Raising a lower bound with T1 and T2 operators, a few at a time: one O–H σ bond and one O–O σ bond of the hydroperoxide ion with its O2–O1–H angle at 85°

The hydroperoxide ion (HO₂⁻, SMILES O[O-], with its heavy atoms numbered from the left), with its O2–O1–H angle set to 85°. Bond lengths in Å: O1–O2 1.46; O1–H 0.96. We keep 4 electrons in 4 localized RHF/cc-pVDZ orbitals, and freeze the other 14. Filled in the mean field: 1 = σ(O1–O2), 2 = σ(O1–H). Empty: 3 = σ*(O1–O2), 4 = σ*(O1–H).

Let a_p and b_p remove an up and a down electron from orbital p, and E_pq = a_p†a_q + b_p†b_q. Then H = Σ h_pq E_pq + ½ Σ (pq|rs) (E_pq E_rs − δ_qr E_ps) is defined by these rounded integrals, with h_pq = h_qp and (pq|rs) = (qp|rs) = (rs|pq). Any others are set to zero. That can drop small repulsion integrals. With that and the rounding, this H is only a model of the active space. Energies are in millihartree.
h11 = −2281, h22 = −2542, h33 = −1356, h44 = −1361, h12 = −291, h13 = −323, h14 = −41, h23 = −70, h24 = −310, h34 = −15
(11|11) = 745, (11|22) = 550, (11|33) = 672, (11|44) = 489, (22|22) = 842, (22|33) = 474, (22|44) = 703, (33|33) = 712, (33|44) = 429, (44|44) = 662
(12|12) = 33, (13|13) = 207, (14|14) = 18, (23|23) = 21, (24|24) = 179, (34|34) = 14
(11|12) = 44, (11|13) = 57, (11|14) = 15, (11|23) = 31, (11|24) = 120, (11|34) = 3, (22|12) = 37, (22|13) = 145, (22|14) = 14, (22|23) = 17, (22|24) = 90, (22|34) = 8, (33|12) = 27, (33|13) = −51, (33|14) = 10, (33|23) = 26, (33|24) = 97, (33|34) = −3, (44|12) = 25, (44|13) = 117, (44|14) = 9, (44|23) = 10, (44|24) = 27, (44|34) = 4
(12|13) = 8, (12|14) = 19, (12|23) = 24, (12|24) = 4, (12|34) = 17, (13|23) = −3, (13|24) = 74, (13|34) = 6, (14|23) = 16, (14|24) = −2, (14|34) = 14, (23|24) = 3, (23|34) = 14, (24|34) = −2

E₀ is the lowest energy of this finite-basis H for N↑ = 2 up and N↓ = 2 down electrons. Write u_p = a_p†a_p and d_p = b_p†b_p for the occupations. ⟨H⟩ is linear in the moments, the expectation values of normal-ordered products, which make up the reduced density matrices (RDMs). As H is real, we can take the state to be real, so that a product and its adjoint have the same moment. We also average every state over exchanging up and down, so that ⟨d1⟩ = ⟨u1⟩ and so on. Minimizing ⟨H⟩ over all values of the moments that meet a chosen set of necessary conditions is a semidefinite program, and gives a lower bound (the variational 2-RDM method, or bootstrap).

The N-representability conditions that we impose are:
- Sum rules: ⟨(N↑ − 2)X⟩ = ⟨(N↓ − 2)X⟩ = 0, where X is 1, a_p†a_q or b_p†b_q.
- The square O†O has ⟨O†O⟩ ≥ 0 for every real combination O of the operators in a chosen basis, so that their moment matrix ⟨A†B⟩ is positive semidefinite. It has a block for each way of changing N↑ and N↓, up to exchanging them: a†a (with b†b and 1), a†b, aa, ba, a†a†, a†b†, a and a†. Complete blocks give the P (pair), Q (hole pair) and G (particle–hole) conditions.

For a cubic operator O, the three-body terms cancel in the anticommutator {O†, O} = O†O + OO†, which we take as its square. So ⟨{O†, O}⟩ ≥ 0 is one more condition on the same moments (Erdahl). Cubic operators in the basis get blocks of their own, with entries ⟨{A†, B}⟩. The blocks are a†aa (with b†ba) and b†aa, which if complete give the T2 condition, and aaa and baa, which give T1.

This H is small enough to diagonalize, so we do that first. To make a trial state, we take the main kets of the exact lowest state, and optimize and round their amplitudes. This trial state, which we don't normalize, gives an upper bound. In its kets, pq creates the singlet pair a_p†b_q† + a_q†b_p†, and pp creates a_p†b_p†.
ψ = 1000|11 22⟩ − 134|22 33⟩ − 89|11 44⟩ − 18|12 33⟩ − 18|13 24⟩ − 16|13 22⟩ + 15|12 34⟩ + 14|33 44⟩ − 11|12 44⟩ − 10|11 33⟩ − 9|22 44⟩ + 5|11 23⟩ − 5|11 24⟩ + 5|22 34⟩ + 4|14 22⟩ − 3|24 33⟩ + 2|11 34⟩
Its energy is U ≈ −5976.847, and its correlation energy, counted from its first ket, is 52. The orbitals hold 1.96, 1.98, 0.04 and 0.02 electrons. By the gap we mean U minus the lower bound, and by a gain or loss a rise or fall of the lower bound. We also use E₀ to judge our progress and decide when to stop.

We start with every linear and quadratic operator in the basis. The bound is then −5978.149.

At each step we look for single operators or small groups that would rule out the current minimizer, and shortlist them, mainly by cheap estimates that use ψ. We try each candidate by solving again, and keep the one that raises the bound most per operator. Those that we show or work through are picked afterwards: the winner, and a sample that favours large gains and violations. Choices are made before rounding, and ties or very near ties are broken arbitrarily. Gains, losses and computed bounds follow from the rounded gaps, so a very small gain or loss shows as zero. Moments, matrix entries, weights and other diagnostics are each rounded from unrounded values, so they can disagree in the last digits, or show as zero when small. Numbers are computed in floating point unless they are called proved. Proved bounds are rounded outwards, and the windows between them come from the printed numbers, as do percentages. By the minimizer we mean the optimal moments, taken near their analytic centre if they aren't unique.

The dual solution is a certificate: it writes ⟨H⟩ as the bound plus nonnegative terms, such as weighted squares. A term's slack is its value in ψ, so the slacks add up to the gap and show where the bound, or ψ, falls short. In a tight certificate, an operator's square can therefore have a large weight only if the operator nearly annihilates ψ. A certificate's split into squares isn't unique, so squares that we quote in different places can come from different splits.

Step 1. The gap is 1.302. We try 22 candidates, and show 4.
Terms with most slack, taking at most one from each block: the square of u1 + d1 + 0.94 u3 − 1.92 + … with weight 226 has 0.34; the square of a2†b4 + 0.48 a4†b4 + 0.39 a2†b2 − 0.09 a4†b2 + … with weight 303 has 0.08.
Gains from some candidates: b1†a3a1 and b2†a4a1 → 0.093; b3†a3a1 and b4†a3a2 → 0.096; b2a4a1 and b2a3a2 → 0.018; b4a4a1 and b3a4a2 → 0.096.
A larger group can help where its members can't. So when progress is slow, we may also add many of a block's operators at once, and repeatedly drop those that the certificate needs least. Of the groups along the way that are small enough for one step (never over 14) and keep over 15% of the gain that the pruning starts with, we take the one that gains most per operator. Blocks that are hardly violated or lack fewer than four operators are left out. A dash means that the operators added gain too little to be worth pruning, or that pruning left no such group. In block a†aa the pruning starts from only 64 of the missing operators.
block | lowest eigenvalue if complete | missing operators | gain from all | group left by pruning | its gain | per operator
a†aa | −0.0031 | 88 | 1.294 | u1a2, a3†a4a1, u3a2, u4a1, u4a2, d1a2, d1a3, b1†b3a3, b2†b1a1, d2a2, b3†b4a1, d3a2, b3†b1a4, d4a2 | 0.581 | 0.042
b†aa | −0.0018 | 24 | 1.176 | b1†a3a1, b1†a4a1, b1†a3a2, b1†a4a2, b1†a4a3, b2†a3a1, b2†a3a2, b3†a2a1, b3†a4a3, b4†a2a1, b4†a4a3 | 0.904 | 0.082
baa | −0.0018 | 24 | 1.176 | b1a2a1, b3a2a1, b4a2a1, b1a3a1, b1a4a1, b2a4a1, b1a3a2, b1a4a2, b2a4a2, b3a4a3, b4a4a3 | 0.904 | 0.082
We keep b1†a3a1, b1†a4a1, b1†a3a2, b1†a4a2, b1†a4a3, b2†a3a1, b2†a3a2, b3†a2a1, b3†a4a3, b4†a2a1 and b4†a4a3.

If a square averages to −v at the minimizer, forcing it up to zero should raise the bound by about kv²/2, where k is its stiffness. A new operator often gains more than that, since it allows other squares too. One extra solve gives the stiffness of every square: 1/k = gᵀ(∇²Φ)⁻¹g, where g is the gradient of that average with respect to the independent moments, and Φ = −μ Σ log det is the interior-point solver's barrier, summed over the blocks and scalar inequalities, at the central path's point with μ = gap/200.

Step 2. The gap is 0.398. We try 23 candidates, and show 11.
(a) The minimizer has ⟨u3d4⟩ = 0.0019 (0.0015 in ψ) and ⟨d3a2†a3⟩ = −0.00064 (−0.00031 in ψ; coefficient 104 in ⟨H⟩, counting every term with this moment). For A = b3†a4a3, B = b3†a4a2 and C = b1†a3a2,
⟨{A†, A}⟩ = ⟨u3⟩ + ⟨u3u4⟩ − ⟨u3d3⟩ − ⟨u3d4⟩ = 0.00092
⟨{A†, B}⟩ = ⟨u4a2†a3⟩ − ⟨d3a2†a3⟩ = 0.00079, ⟨{B†, B}⟩ = ⟨u3⟩ + ⟨u2u4⟩ − ⟨u2d3⟩ − ⟨u3d4⟩ = 0.00064
⟨{A†, C}⟩ = ⟨a1†b4†b2a3⟩ = 0.0041, ⟨{B†, C}⟩ = −⟨a1†b4†b3a3⟩ = 0.0006, ⟨{C†, C}⟩ = ⟨u1⟩ − ⟨u1d2⟩ − ⟨u1d3⟩ + ⟨u2u3⟩ = 0.025
So O = A − 0.8B − 0.1C has ⟨{O†, O}⟩ = −0.00041, against 0.00022 in ψ.
Adding b3†a4a2 would give the enlarged matrix the lowest eigenvalue −0.00038, whose eigenvector's square has stiffness 530000, which suggests a gain of 0.038. It gains 0.066.
(b) The minimizer has ⟨d1a2†a3⟩ = 0.0068 (0.0049 in ψ; coefficient 124 in ⟨H⟩) and ⟨a1†b3†b2a2⟩ = −0.00051 (−0.00016 in ψ; coefficient 96 in ⟨H⟩). For A = b1†a2a1, B = b2†a3a1, C = b1†a3a1 and D = b1†a4a3,
⟨{A†, A}⟩ = ⟨u1⟩ + ⟨u1u2⟩ − ⟨u1d1⟩ − ⟨u1d2⟩ = 0.00089
⟨{A†, B}⟩ = −⟨a1†b3†b2a2⟩ = 0.00051, ⟨{B†, B}⟩ = ⟨u2⟩ + ⟨u1u3⟩ − ⟨u1d2⟩ − ⟨u2d3⟩ = 0.00028
⟨{A†, C}⟩ = ⟨u1a2†a3⟩ − ⟨d1a2†a3⟩ = −0.00062, ⟨{B†, C}⟩ = ⟨a1†a2⟩ − ⟨d1a1†a2⟩ − ⟨d3a1†a2⟩ = −0.00003, ⟨{C†, C}⟩ = ⟨u1⟩ + ⟨u1u3⟩ − ⟨u1d1⟩ − ⟨u1d3⟩ = 0.0009
⟨{A†, D}⟩ = ⟨a1†a2†a4a3⟩ = −0.0179, ⟨{B†, D}⟩ = ⟨a1†b1†b4a2⟩ = −0.0005, ⟨{C†, D}⟩ = ⟨d1a1†a4⟩ − ⟨u3a1†a4⟩ = 0.003, ⟨{D†, D}⟩ = ⟨u1⟩ − ⟨u1d3⟩ − ⟨u1d4⟩ + ⟨u3u4⟩ = 0.97
So O = A − B + 0.5C + 0.02D has ⟨{O†, O}⟩ = −0.00046, against 0.00039 in ψ.
Adding b1†a2a1 would give eigenvalue −0.00039 and stiffness 300000, so we expect 0.023. It gains 0.034.
Gains from other candidates: b2†a2a1 → 0.024; b2†a2a1 and b2†a4a2 → 0.070; b2†a2a1, b2†a4a2 and b3†a3a1 → 0.168; b2†a2a1 and b3†a3a1 → 0.102; b2†a4a1 → 0.034; b2†a4a3 → 0.035; b3†a3a1 → 0.039; b3†a3a2 → 0.022; b1a3a1, b4a4a1 and b2a4a3 → 0.015.
We keep b3†a4a2, which takes two electrons from σ(O1–H) and σ*(O1–H) and puts one into σ*(O1–O2). Since b3†a4a2 takes an electron from the nearly empty σ*(O1–H), and its adjoint puts an electron into the nearly full σ(O1–H), both nearly annihilate ψ, and its square averages to only 0.0006 there. The new certificate has b3†a4a2 in the square of b1†a4a2 + 0.37 b1†a3a1 − 0.35 b3†a4a2 − 0.27 b2†a3a2 + …, with weight 583, and its cross terms with b3†a4a2 supply −408 of the coefficient −1292 of ⟨a1†a3⟩ in ⟨H⟩.

Step 3. The gap is 0.332. We try 22 candidates, and show 7.
Terms with most slack: the square of a2†a4 + b2†b4 + 0.44 a1†a3 + 0.44 b1†b3 + … with weight 409 has 0.12; the square of a1†b3 − 0.83 a2†b4 + 0.2 a3†b3 − 0.12 a4†b4 + … with weight 408 has 0.043; the square of b3†a4a3 − 0.95 b1†a3a1 − 0.9 b4†a4a3 − 0.68 b1†a4a1 + … with weight 203 has 0.036.
(a) The minimizer has ⟨u4d4⟩ = 0.0085 (0.0082 in ψ) and ⟨u3d4⟩ = 0.00179 (0.00150 in ψ). For A = b1†a3a1, B = b4†a4a3, C = b2†a4a1 and D = b3†a2a1,
⟨{A†, A}⟩ = ⟨u1⟩ + ⟨u1u3⟩ − ⟨u1d1⟩ − ⟨u1d3⟩ = 0.00085
⟨{A†, B}⟩ = ⟨a1†b4†b1a4⟩ = −0.000458, ⟨{B†, B}⟩ = ⟨u4⟩ + ⟨u3u4⟩ − ⟨u3d4⟩ − ⟨u4d4⟩ = 0.00067
⟨{A†, C}⟩ = −⟨a1†b4†b3a2⟩ = 0.00374, ⟨{B†, C}⟩ = −⟨a1†b4†b2a3⟩ = −0.00413, ⟨{C†, C}⟩ = ⟨u2⟩ + ⟨u1u4⟩ − ⟨u1d2⟩ − ⟨u2d4⟩ = 0.0255
⟨{A†, D}⟩ = −⟨a1†b2†b3a3⟩ = −0.0169, ⟨{B†, D}⟩ = 0, ⟨{C†, D}⟩ = −⟨a2†b2†b4a3⟩ = −0.003, ⟨{D†, D}⟩ = ⟨u3⟩ + ⟨u1u2⟩ − ⟨u1d3⟩ − ⟨u2d3⟩ = 0.97
So O = A − B − 0.3C + 0.02D has ⟨{O†, O}⟩ = −0.00024, against 0.00020 in ψ.
Adding b2†a4a1 would give eigenvalue −0.00040 and stiffness 650000, so we expect 0.052. It gains 0.066.
(b) The minimizer has ⟨d2a2†a3⟩ = 0.0062 (0.0046 in ψ; coefficient 68 in ⟨H⟩). For A = b3†a4a3, B = b2†a4a2 and C = b3†a4a2,
⟨{A†, A}⟩ = ⟨u3⟩ + ⟨u3u4⟩ − ⟨u3d3⟩ − ⟨u3d4⟩ = 0.00093
⟨{A†, B}⟩ = −⟨a2†b3†b2a3⟩ = 0.00070, ⟨{B†, B}⟩ = ⟨u2⟩ + ⟨u2u4⟩ − ⟨u2d2⟩ − ⟨u2d4⟩ = 0.00088
⟨{A†, C}⟩ = ⟨u4a2†a3⟩ − ⟨d3a2†a3⟩ = 0.00041, ⟨{B†, C}⟩ = ⟨a2†a3⟩ − ⟨d2a2†a3⟩ − ⟨d4a2†a3⟩ = −0.00024, ⟨{C†, C}⟩ = ⟨u3⟩ + ⟨u2u4⟩ − ⟨u2d3⟩ − ⟨u3d4⟩ = 0.00064
So O = A − 0.9B − 0.9C has ⟨{O†, O}⟩ = −0.00023, against 0.00053 in ψ.
Adding b2†a4a2 would give eigenvalue −0.00039 and stiffness 350000, so we expect 0.027. It gains 0.057.
Gains from other candidates: b2†a2a1, b2†a4a3 and b4†a3a1 → 0.102; b2†a2a1, b4†a4a1 and b4†a3a2 → 0.070; b3†a3a2 → 0.012; b1a3a1, b4a4a1 and b4a3a2 → 0.008; b4a3a1 and b3a3a2 → 0.013.
We keep b2†a4a1, which takes two electrons from σ(O1–O2) and σ*(O1–H) and puts one into σ(O1–H). The new certificate has b2†a4a1 in the square of b1†a3a1 − 0.62 b2†a3a2 − 0.53 b1†a4a2 − 0.3 b2†a4a1 + 0.24 b3†a4a2 + …, with weight 240, and its cross terms with b2†a4a1 supply 35 of the coefficient 96 of ⟨a1†b3†b2a2⟩ in ⟨H⟩.

Step 4. The gap is 0.266. We try 23 candidates, and show 9.
The minimizer has ⟨a1†a3⟩ = −0.0122 (−0.0129 in ψ; coefficient −1292 in ⟨H⟩) and ⟨u1d4⟩ = 0.00863 (0.00838 in ψ). For A = b1†a4a2, B = b1†a2a1, C = b3†a4a2 and D = b2†a4a1,
⟨{A†, A}⟩ = ⟨u1⟩ − ⟨u1d2⟩ − ⟨u1d4⟩ + ⟨u2u4⟩ = 0.000276
⟨{A†, B}⟩ = ⟨d1a1†a4⟩ − ⟨u2a1†a4⟩ = 0.000333, ⟨{B†, B}⟩ = ⟨u1⟩ + ⟨u1u2⟩ − ⟨u1d1⟩ − ⟨u1d2⟩ = 0.00089
⟨{A†, C}⟩ = ⟨a1†a3⟩ − ⟨d2a1†a3⟩ − ⟨d4a1†a3⟩ = 0.000148, ⟨{B†, C}⟩ = ⟨a1†b3†b1a4⟩ = 0.00007, ⟨{C†, C}⟩ = ⟨u3⟩ + ⟨u2u4⟩ − ⟨u2d3⟩ − ⟨u3d4⟩ = 0.00068
⟨{A†, D}⟩ = −⟨a1†b1†b2a2⟩ = −0.00220, ⟨{B†, D}⟩ = −⟨a1†b4†b2a2⟩ = −0.00036, ⟨{C†, D}⟩ = −⟨a1†b3†b2a2⟩ = 0.00016, ⟨{D†, D}⟩ = ⟨u2⟩ + ⟨u1u4⟩ − ⟨u1d2⟩ − ⟨u2d4⟩ = 0.0257
So O = A − 0.3B − 0.2C + 0.1D has ⟨{O†, O}⟩ = −0.000035, against 0.000044 in ψ.
Adding b1†a2a1 would give eigenvalue −0.00018 and stiffness 420000, so we expect 0.007. It gains 0.015.
Other candidates:
add | lowest eigenvector of the enlarged matrix | eigenvalue −v | eigenvector's square in ψ | k | kv²/2 | gain
b2†a2a1, b4†a4a1, b4†a3a2 | 0.7 b1†a4a2 + 0.5 b2†a2a1 − 0.5 b4†a4a1 + 0.2 b3†a4a3 + … | −0.00039 | 0.000035 | 240000 | 0.018 | 0.046
b2†a4a2 | 0.8 b2†a4a2 − 0.5 b3†a4a3 + 0.4 b3†a4a2 − 0.1 b1†a4a2 + … | −0.00011 | 0.000021 | 830000 | 0.005 | 0.008
b2†a4a3 | 0.6 b4†a4a3 − 0.5 b3†a4a3 + 0.4 b2†a3a2 + 0.011 b2†a4a3 + … | −0.00010 | 0.000015 | 6000000 | 0.030 | 0.046
b4†a3a1 | 0.5 b4†a3a1 − 0.4 b1†a4a1 + 0.4 b4†a4a3 + 0.4 b3†a4a3 + … | −0.00030 | 0.00011 | 370000 | 0.017 | 0.037
b4†a3a2 | 0.7 b1†a4a2 − 0.4 b3†a4a2 − 0.4 b3†a4a3 − 0.05 b4†a3a2 + … | −0.000038 | 0.000032 | 17000000 | 0.012 | 0.021
b1a3a1, b4a4a1, b4a3a2 | 0.8 b4a3a2 + 0.6 b1a3a1 + 0.2 b4a4a1 | −0.00012 | 0.00016 | 530000 | 0.004 | 0.004
b1a3a1, b4a4a1, b2a4a3 | 0.8 b2a4a3 − 0.6 b1a3a1 − 0.1 b4a4a1 | −0.00013 | 0.00012 | 600000 | 0.005 | 0.005
b1a3a2, b3a4a2, b2a4a3 | 0.7 b3a4a2 + 0.6 b2a4a3 + 0.2 b1a3a2 | −0.00013 | 0.000049 | 740000 | 0.006 | 0.007
We keep b2†a4a3, which takes two electrons from σ*(O1–O2) and σ*(O1–H) and puts one into σ(O1–H).

Step 5. The gap is 0.220. We try 22 candidates, and show 10.
Slack in each block or other part of the certificate, leaving out any that rounds to zero: a†a 0.126, a†b 0.029, aa 0.002, ba 0.021, a†a† 0.002, a†b† 0.013, b†aa 0.027.
Terms with most slack: the square of a2†a4 + b2†b4 + 0.58 a1†a3 + 0.58 b1†b3 + … with weight 310 has 0.11; the square of a2†b4 − 0.65 a1†b3 + 0.15 a1†b4 + 0.15 a4†b4 + … with weight 371 has 0.024.
(a) The minimizer has ⟨u4d4⟩ = 0.00841 (0.00819 in ψ). For A = b4†a4a3, B = b4†a3a1 and C = b2†a4a1,
⟨{A†, A}⟩ = ⟨u4⟩ + ⟨u3u4⟩ − ⟨u3d4⟩ − ⟨u4d4⟩ = 0.000715
⟨{A†, B}⟩ = −⟨u3a1†a4⟩ + ⟨d4a1†a4⟩ = −0.00037, ⟨{B†, B}⟩ = ⟨u4⟩ + ⟨u1u3⟩ − ⟨u1d4⟩ − ⟨u3d4⟩ = 0.00068
⟨{A†, C}⟩ = −⟨a1†b4†b2a3⟩ = −0.00413, ⟨{B†, C}⟩ = −⟨a2†b3†b4a4⟩ = 0.00053, ⟨{C†, C}⟩ = ⟨u2⟩ + ⟨u1u4⟩ − ⟨u1d2⟩ − ⟨u2d4⟩ = 0.0256
So O = A + 0.4B + 0.15C has ⟨{O†, O}⟩ = −0.000072, against 0.000048 in ψ.
Adding b4†a3a1 would give eigenvalue −0.00029 and stiffness 300000, so we expect 0.013. It gains 0.029.
(b) The minimizer has ⟨u4⟩ = 0.01015 (0.00985 in ψ). For A = b3a4a2, B = b2a4a3 and C = b1a3a2,
⟨{A†, A}⟩ = 1 − ⟨u2⟩ − ⟨u3⟩ − ⟨u4⟩ + ⟨u2u4⟩ + ⟨u2d3⟩ + ⟨u3d4⟩ = 0.00049
⟨{A†, B}⟩ = ⟨a2†b3†b2a3⟩ = −0.00062, ⟨{B†, B}⟩ = 1 − ⟨u2⟩ − ⟨u3⟩ − ⟨u4⟩ + ⟨u2d3⟩ + ⟨u2d4⟩ + ⟨u3u4⟩ = 0.00072
⟨{A†, C}⟩ = ⟨a1†b3†b4a3⟩ = −0.00028, ⟨{B†, C}⟩ = −⟨a1†b2†b4a2⟩ = −0.00035, ⟨{C†, C}⟩ = 1 − ⟨u1⟩ − ⟨u2⟩ − ⟨u3⟩ + ⟨u1d2⟩ + ⟨u1d3⟩ + ⟨u2u3⟩ = 0.0029
So O = A + 0.8B + 0.2C has ⟨{O†, O}⟩ = −0.00015, against 0.000060 in ψ.
Adding b1a3a2, b3a4a2 and b2a4a3 would give eigenvalue −0.000091 and stiffness 560000, so we expect 0.002. They gain 0.003, though none of them helps alone.
Gains from other candidates: b1†a2a1 → 0.018; b2†a4a2 → 0.007; b3†a3a1 → 0.023; b4†a3a2 → 0.026; b4†a4a2 → 0.020; b1a3a1, b4a4a1 and b4a3a2 → 0.000; b1a3a1, b3a4a2 and b2a4a3 → 0.001; b3a4a2 and b2a4a3 → 0.000.
We keep b4†a3a1, which takes two electrons from σ(O1–O2) and σ*(O1–O2) and puts one into σ*(O1–H). Since b4†a3a1 takes an electron from the nearly empty σ*(O1–O2), and its adjoint takes an electron from the nearly empty σ*(O1–H), both nearly annihilate ψ, and its square averages to only 0.0006 there. The new certificate has b4†a3a1 in the square of b1†a4a2 + 0.57 b2†a3a1 − 0.34 b3†a4a2 − 0.22 b4†a3a1 + …, with weight 839, and its cross terms with b4†a3a1 supply 214 of the coefficient 480 of ⟨d1a2†a4⟩ in ⟨H⟩.

Step 6. The gap is 0.191. We try 20 candidates, and show 9.
add | eigenvector | −v | in ψ | k | kv²/2 | gain
b1†a2a1 | 0.5 b1†a2a1 − 0.5 b1†a3a1 − 0.4 b1†a4a1 − 0.3 b1†a3a2 + … | −0.00014 | 0.000068 | 590000 | 0.006 | 0.017
b2†a4a2 | 0.8 b2†a4a2 − 0.5 b3†a4a3 + 0.4 b3†a4a2 + 0.2 b4†a3a1 + … | −0.00010 | 0.000006 | 670000 | 0.003 | 0.007
b3†a3a1 | 0.6 b3†a3a1 − 0.4 b2†a3a1 + 0.4 b4†a4a3 − 0.3 b3†a4a3 + … | −0.00012 | 0.000010 | 420000 | 0.003 | 0.012
b3†a4a1 | 0.7 b3†a4a3 − 0.4 b1†a4a1 + 0.4 b3†a4a2 − 0.1 b3†a4a1 + … | −0.000067 | 0.000046 | 2300000 | 0.005 | 0.016
b4†a4a1 | 0.6 b4†a4a3 + 0.5 b2†a3a2 − 0.4 b4†a3a1 − 0.4 b4†a4a1 + … | −0.000059 | 0.0000084 | 980000 | 0.002 | 0.007
b4†a3a2 | 0.5 b4†a4a3 − 0.5 b4†a3a1 + 0.4 b2†a3a2 + 0.1 b4†a3a2 + … | −0.000089 | 0.000016 | 3000000 | 0.012 | 0.024
b3a3a1, b3a4a2, b2a4a3 | 0.8 b3a4a2 + 0.5 b2a4a3 + 0.2 b3a3a1 | −0.000035 | 0.000043 | 870000 | 0.001 | 0.001
b2a4a2, b3a4a2, b2a4a3 | 0.7 b3a4a2 + 0.6 b2a4a3 − 0.4 b2a4a2 | −0.000078 | 0.000038 | 390000 | 0.001 | 0.001
b3a4a2, b2a4a3 | 0.8 b3a4a2 + 0.6 b2a4a3 | −0.0000070 | 0.000078 | 670000 | <0.001 | 0.000
We keep b4†a3a2, which takes two electrons from σ(O1–H) and σ*(O1–O2) and puts one into σ*(O1–H).

Step 7. The gap is 0.167. We try 17 candidates, and show 8.
(a) The minimizer has ⟨d1a2†a3⟩ = 0.0044 (0.0049 in ψ; coefficient 124 in ⟨H⟩). For A = b3†a3a1, B = b2†a3a1 and C = b4†a3a2,
⟨{A†, A}⟩ = ⟨u3⟩ + ⟨u1u3⟩ − ⟨u1d3⟩ − ⟨u3d3⟩ = 0.00049
⟨{A†, B}⟩ = ⟨a2†a3⟩ − ⟨d1a2†a3⟩ − ⟨d3a2†a3⟩ = 0.000122, ⟨{B†, B}⟩ = ⟨u2⟩ + ⟨u1u3⟩ − ⟨u1d2⟩ − ⟨u2d3⟩ = 0.00025
⟨{A†, C}⟩ = −⟨a1†b4†b3a2⟩ = 0.00344, ⟨{B†, C}⟩ = −⟨a1†b4†b2a2⟩ = −0.00037, ⟨{C†, C}⟩ = ⟨u4⟩ + ⟨u2u3⟩ − ⟨u2d4⟩ − ⟨u3d4⟩ = 0.0260
So O = A − 0.6B − 0.14C has ⟨{O†, O}⟩ = −0.000082, against 0.000088 in ψ.
Adding b3†a3a1 would give eigenvalue −0.00015 and stiffness 590000, so we expect 0.007. It gains 0.019.
(b) For A = b4†a4a3, B = b4†a3a1, C = b4†a4a2 and D = b2†a4a1,
⟨{A†, A}⟩ = ⟨u4⟩ + ⟨u3u4⟩ − ⟨u3d4⟩ − ⟨u4d4⟩ = 0.000724
⟨{A†, B}⟩ = −⟨u3a1†a4⟩ + ⟨d4a1†a4⟩ = −0.000209, ⟨{B†, B}⟩ = ⟨u4⟩ + ⟨u1u3⟩ − ⟨u1d4⟩ − ⟨u3d4⟩ = 0.00064
⟨{A†, C}⟩ = ⟨u4a2†a3⟩ − ⟨d4a2†a3⟩ = 0.000009, ⟨{B†, C}⟩ = ⟨a1†a3†a4a2⟩ = −0.000423, ⟨{C†, C}⟩ = ⟨u4⟩ + ⟨u2u4⟩ − ⟨u2d4⟩ − ⟨u4d4⟩ = 0.00049
⟨{A†, D}⟩ = −⟨a1†b4†b2a3⟩ = −0.00413, ⟨{B†, D}⟩ = −⟨a2†b3†b4a4⟩ = 0.00051, ⟨{C†, D}⟩ = −⟨a1†b4†b2a2⟩ = −0.00037, ⟨{D†, D}⟩ = ⟨u2⟩ + ⟨u1u4⟩ − ⟨u1d2⟩ − ⟨u2d4⟩ = 0.0256
So O = A + 0.5B + 0.5C + 0.16D has ⟨{O†, O}⟩ = −0.000049, against 0.000092 in ψ.
Adding b4†a4a2 would give eigenvalue −0.00016 and stiffness 440000, so we expect 0.006. It gains 0.008.
Gains from other candidates: b1†a2a1 → 0.010; b2†a2a1 → 0.004; b3†a4a1 → 0.011; b4†a4a1 → 0.004; b4a4a1, b2a4a2 and b3a4a2 → 0.002; b4a3a2, b2a4a2 and b3a4a2 → 0.000.
We keep b3†a3a1, which takes two electrons from σ(O1–O2) and σ*(O1–O2) and puts one into σ*(O1–O2).

Step 8. The gap is 0.148. We try 8 candidates, and show 6.
Terms with most slack: the square of a2†a4 + b2†b4 + 0.74 a1†a3 + 0.74 b1†b3 + … with weight 227 has 0.099.
add | eigenvector | −v | in ψ | k | kv²/2 | gain
b1†a2a1 | 0.5 b1†a2a1 + 0.4 b3†a4a2 − 0.4 b2†a3a1 + 0.4 b3†a4a3 + … | −0.000045 | 0.0000076 | 3800000 | 0.004 | 0.008
b2†a2a1 | 0.7 b2†a2a1 + 0.5 b2†a3a2 + 0.3 b1†a4a1 − 0.2 b2†a3a1 + … | −0.000076 | 0.0000018 | 290000 | 0.001 | 0.005
b3†a4a1 | 0.5 b3†a4a2 + 0.4 b3†a4a3 − 0.4 b2†a3a2 − 0.1 b3†a4a1 + … | −0.000057 | 0.000012 | 4000000 | 0.006 | 0.011
b3†a3a2 | 0.5 b3†a4a3 − 0.5 b4†a4a3 + 0.4 b3†a4a2 + 0.3 b3†a3a2 + … | −0.000092 | 0.000022 | 1600000 | 0.007 | 0.009
b4†a4a1 | 0.7 b4†a4a1 + 0.6 b2†a3a1 + 0.3 b4†a4a3 − 0.2 b1†a4a1 + … | −0.00011 | 0.000004 | 490000 | 0.003 | 0.008
b4†a4a2 | 0.6 b2†a3a2 + 0.5 b4†a4a2 − 0.3 b3†a4a2 + 0.3 b4†a3a1 + … | −0.000088 | 0.0000041 | 790000 | 0.003 | 0.006
We keep b3†a4a1, which takes two electrons from σ(O1–O2) and σ*(O1–H) and puts one into σ*(O1–O2).

Step 9. The gap is 0.137. We try 9 candidates, and show 6.
Gains from some candidates: b1†a2a1 → 0.002; b2†a2a1 → 0.002; b2†a4a2 → 0.002; b4†a4a2 → 0.003; b3†a3a2 → 0.003; b4†a4a1 → 0.003.
We again add many operators at once and prune them. In block a†aa the pruning starts from only 64 of the missing operators.
block | lowest eigenvalue if complete | missing operators | gain from all | group left by pruning | its gain | per operator
a†aa | −0.00022 | 88 | 0.129 | – | – | –
b†aa | −0.00010 | 6 | 0.011 | b1†a2a1, b2†a2a1, b4†a4a2 | 0.010 | 0.0033
baa | −0.00010 | 24 | 0.011 | b1a2a1, b2a2a1, b2a3a1, b4a3a1, b1a4a1, b2a4a1, b3a4a1, b1a3a2, b3a4a2, b4a4a2, b1a4a3, b2a4a3, b3a4a3, b4a4a3 | 0.008 | 0.0006
We keep b4†a4a2, which takes two electrons from σ(O1–H) and σ*(O1–H) and puts one into σ*(O1–H).

Step 10. The gap is 0.134. We try 5 candidates.
Slack by part: a†a 0.091, a†b 0.001, ba 0.015, a†b† 0.018, b†aa 0.009.
add | eigenvector | −v | in ψ | k | kv²/2 | gain
b1†a2a1 | 0.7 b1†a2a1 + 0.6 b1†a4a1 − 0.3 b2†a3a1 + 0.1 b4†a4a2 + … | −0.000042 | 0.0000039 | 740000 | 0.001 | 0.004
b2†a2a1 | 0.7 b2†a2a1 + 0.6 b2†a3a2 − 0.2 b4†a3a1 + 0.2 b1†a4a1 + … | −0.000023 | 0.0000020 | 620000 | <0.001 | 0.002
b2†a4a2 | 0.7 b2†a4a2 − 0.3 b4†a4a3 + 0.3 b1†a4a2 + 0.3 b3†a4a3 + … | −0.0000092 | 0.0000007 | 1800000 | <0.001 | 0.003
b3†a3a2 | 0.7 b3†a4a3 + 0.6 b3†a3a2 − 0.2 b2†a3a1 + 0.2 b3†a4a1 + … | −0.000041 | 0.0000038 | 610000 | 0.001 | 0.002
b4†a4a1 | 0.7 b4†a4a3 + 0.6 b4†a4a1 + 0.2 b4†a3a1 − 0.2 b2†a3a2 + … | −0.000017 | 0.0000020 | 560000 | <0.001 | 0.001
We keep b1†a2a1, which takes two electrons from σ(O1–O2) and σ(O1–H) and puts one into σ(O1–O2).

Step 11. The gap is 0.130. We try 5 candidates.
add | eigenvector | −v | in ψ | k | kv²/2 | gain
b2†a2a1 | 0.6 b2†a2a1 − 0.5 b4†a3a1 + 0.3 b1†a2a1 + 0.3 b1†a4a2 + … | −0.000013 | 0.0000017 | 2100000 | <0.001 | 0.003
b2†a4a2 | 0.7 b2†a4a2 − 0.5 b2†a3a2 + 0.3 b1†a4a2 − 0.3 b4†a4a3 + … | −0.000011 | 0.0000024 | 10000000 | 0.001 | 0.003
b3†a3a2 | 0.4 b3†a3a1 − 0.4 b3†a3a2 + 0.4 b4†a4a3 − 0.4 b4†a4a2 + … | −0.0000034 | 0.0000021 | 3400000 | <0.001 | 0.001
b4†a4a1 | 0.6 b4†a3a1 + 0.6 b4†a4a1 − 0.3 b1†a4a2 + 0.3 b4†a4a3 + … | −0.000012 | 0.0000016 | 2500000 | <0.001 | 0.002
b4a3a2, b3a4a2, b2a4a3 | 0.6 b2a4a3 − 0.6 b3a4a2 + 0.6 b4a3a2 | −0.0000042 | <0.0000001 | 820000 | <0.001 | 0.000
We keep b2†a2a1, which takes two electrons from σ(O1–O2) and σ(O1–H) and puts one into σ(O1–H). To see why b2†a2a1 and b2†a4a3 go together, note that (b2†a2a1)†|13 24⟩ = (b2†a4a3)†|11 22⟩. These kets have amplitudes −18 and 1000 in ψ, so they cancel in the adjoint of b2†a2a1 + 0.018 b2†a4a3. Its square averages to 0.00036 in ψ, against 0.00069 for b2†a2a1 alone. The new certificate has b2†a2a1 in the square of b4†a3a1 − 0.69 b2†a2a1 − 0.46 b1†a2a1 − 0.14 b2†a3a1 + …, with weight 355, and its cross terms with b2†a2a1 supply 70 of the coefficient 92 of ⟨u1a2†a3⟩ in ⟨H⟩.

At step 11 we also tried adding many operators at once and pruning them, but got no better small group. With 21 operators added, the bound is −5976.974 and the gap is 0.127. We stop here, after trying one more step and undoing it, because its best candidate, b2†a4a2, would gain only 0.001. Adding many operators at once and pruning them gives no better small group.

To judge what completing one block would gain, we can add up kv²/2 over the negative eigenvectors that it would have at the last minimizer:
block | lowest eigenvalue | Σ kv²/2 | gain
a†aa | −0.00019 | 0.028 | 0.119
b†aa | −0.0000046 | <0.001 | 0.001
aaa | 0 | 0 | 0.000
baa | −0.0000046 | <0.001 | 0.001
Completing every cubic block would leave a gap of 0.008.

Call an orbital full if it holds over 1.5 electrons in ψ, empty if under 0.5, and otherwise half-full. This is what the bound loses when a whole class of operators is taken out of the basis, leaving aside the constant and any linear operators:
takes electrons from | puts them into | operators | loss
full, full | full | 2 | 0.007
empty, full | full | 7 | 0.398
empty, empty | full | 2 | 0.040
full, full | empty | 2 | 0.168
empty, full | empty | 6 | 0.141
empty, empty | empty | 2 | 0.034

A cheaper search takes the candidate with the highest score per operator at each step, without trying the others. Let −v be the lowest eigenvalue that the candidate's block would have at the minimizer, and s the average in ψ of that eigenvector's square. From the same start, each score picks up to 13 operators, and stops sooner if it finds no candidate that fits. These are its picks, and the gap after each:
By the violation v: b2†a4a1 and b2†a3a2 → 1.284; b1†a3a1 → 1.191; b1†a4a2 → 1.129; b1†a2a1 → 1.078; b3†a2a1 → 0.881; b3†a4a1 → 0.778; b1†a3a2 → 0.636; b4†a4a3 → 0.606; b3†a4a2 → 0.530; b3†a4a3 → 0.438; b4†a3a1 → 0.415; b3†a3a2 → 0.351.
By the relative violation v/(v + s): b4†a4a1 and b4†a3a2 → 1.293; b2†a2a1 → 1.091; b3†a3a1 → 1.057; b4†a3a1 → 1.035; b1†a4a1 → 1.013; b2†a3a1 → 0.990; b3†a4a3 → 0.962; b3†a4a2 → 0.818; b1†a4a2 → 0.791; b2†a4a2 → 0.777; b1†a4a3 → 0.650; b3†a3a2 → 0.601.
By their product v²/(v + s): b4†a4a1 and b4†a3a2 → 1.293; b3†a3a1 → 1.158; b2†a2a1 and b3†a4a2 → 0.999; b1†a4a3 → 0.866; b1†a4a2 → 0.843; b1†a2a1 → 0.769; b4†a4a2 → 0.669; b1†a3a1 → 0.592; b2†a3a2 → 0.564; b2†a4a3 → 0.443; b3†a3a2 → 0.399.
By the estimate kv²/2, capped at gap × v/(v + s): b3†a3a1 and b4†a3a2 → 1.206; b3†a4a2 → 1.150; b1†a4a3 → 1.014; b4†a4a1 → 0.959; b2†a4a1 and b4†a4a3 → 0.830; b2†a4a3 → 0.740; b3†a4a1 → 0.679; b1†a4a2 → 0.604; b1†a2a1 and b2†a3a2 → 0.489; b3†a2a1 → 0.323.
The search above, which also added many operators at once and pruned them, left 0.266 after 13 operators.

The sum-of-squares certificate for the conditions that we chose, rounded to rational numbers and verified in exact arithmetic, proves E₀ ≥ −5976.974. These are some of its main squares:
weight | operator | slack
754 | b2†a3a2 + 0.53 b1†a4a1 − 0.5 b3†a4a3 + 0.22 b1†a4a2 + … | 0.004
565 | b3†a3a1 + 0.74 b4†a4a2 + 0.43 b1†a2a1 + 0.34 b1†a3a1 + … | 0.001
385 | b2†a3a1 − 0.67 b1†a4a1 − 0.54 b4†a4a3 − 0.37 b4†a3a1 + … | 0.001
331 | b4†a3a1 − 0.7 b2†a2a1 − 0.49 b1†a2a1 + 0.22 b3†a4a2 + … | 0.001
295 | b3†a4a3 + 0.57 b1†a3a1 − 0.51 b4†a4a3 − 0.15 b2†a4a1 + … | 0.001
158 | b4†a4a3 − 0.89 b1†a3a1 + 0.68 b1†a4a1 − 0.51 b1†a4a2 + … | 0.001

With the trial state, we have proved −5976.974 ≤ E₀ ≤ −5976.846, a window of 0.128, or 0.25% of ψ's correlation energy. Our earlier diagonalization gave E₀ ≈ −5976.855, so the lower bound is off by 0.119 and the upper by 0.009.